Temple and Schur bounds for Fe₄ as a sulfide-bridged cubane

Sites 1, 3 are Fe³⁺ (s = 5/2); sites 2, 4 are Fe²⁺ (s = 2). H = Σ J Sᵢ·Sⱼ over 6 bonds (model values, cm⁻¹):
J = 450 on 1–3
J = 150 on 2–4
J = 110 on 1–4
J = 100 on 1–2, 2–3, 3–4
Bound E(S), the lowest energy of total spin S, and find the ground state's spin.

Bounds are rounded outwards (lower ones down, upper ones up), and the squared elements w and the terms of Schur's sum are rounded up. Errors and differences come from the printed numbers.

With S(…) summing spins, H is H₀ = 450 S₁·S₃ + 150 S₂·S₄ + 100 S(1,3)·S(2,4) plus V = 10 S₁·S₄. If S(1,3) and S(2,4) have spins a and b, H₀ has Kambe's levels ε = 175 a(a+1) + 25 b(b+1) + 50 S(S+1) − 4837.5. Also 10 S₁·S₄ ≥ −10×2×(5/2 + 1) = −70.

By Weyl, a sector's nth level is at least its nth ε − 70; ρ is this bound for n = 2. Its first Kambe state has ⟨H⟩ = η ≥ E, where each bond of V adds J × projection factors × the dot product of the groups it joins. V's squared elements w to other states follow from 6j symbols, and only nonzero ones are listed. Temple gives E ≥ η − Σw/(ρ − η) if η < ρ. The Schur complement gives E ≥ L if L < ρ and Σ w/(ε − 70 − L) ≤ η − L.

S = 0, 5 multiplets: (a, b) = (0, 0) at ε = −4837.5, (1, 1) at −4437.5, (2, 2) at −3637.5, (3, 3) at −2437.5, …
  η = −4837.5 + 0 = −4837.5, and ρ = −4507.5.
  To (1, 1) at −4437.5: w = 10²×35/2 = 1750
  Temple: E ≥ −4837.5 − 1750/330 ≥ −4842.81.
  Schur: L = −4842.73 works, as 1750/335.23 ≤ 5.221 ≤ 5.23.

S = 1, 13 multiplets: (a, b) = (0, 1) at ε = −4687.5, (1, 0) at −4387.5, (1, 1) at −4337.5, (1, 2) at −4237.5, …
  η = −4687.5 + 0 = −4687.5, and ρ = −4457.5.
  To (1, 0) at −4387.5: w = 10²×35/6 < 583.4
  To (1, 1) at −4337.5: w = 10²×35/24 < 145.9
  To (1, 2) at −4237.5: w = 10²×245/24 < 1021
  Temple: E ≥ −4687.5 − 1750.3/230 ≥ −4695.11.
  Schur: L = −4693.14 works, as 583.4/235.64 + 145.9/285.64 + 1021/385.64 ≤ 2.476 + 0.511 + 2.648 = 5.635 ≤ 5.64.

Diagonalization certifies −4841.8921 ≤ E(0) ≤ −4841.8920. Errors from that upper end, relative to η − E ≈ −4837.5 + 4841.892 = 4.392, with Schur and Ritz keeping the lowest Kambe states exactly:
  Weyl: ≥ −4907.5 (1494%)
  Temple: ≥ −4842.81 (21%)
  1 state: ≥ −4842.73 (19%), ≤ −4837.5 (100%)
  2 states: ≥ −4841.8926 (0.014%), ≤ −4841.881 (0.25%)
  3 states: ≥ −4841.8921 (<0.01%), ≤ −4841.8920 (<0.01%)

For other spins Weyl gives E(2) ≥ −4457.5 from (0, 2), E(3) ≥ −4007.5 from (0, 3), E(4) ≥ −3407.5 from (0, 4), and no less for the rest. So S = 0 is lowest, by between −4693.14 + 4841.892 = 148.752 and −4687.5 + 4841.8921 = 154.3921 cm⁻¹.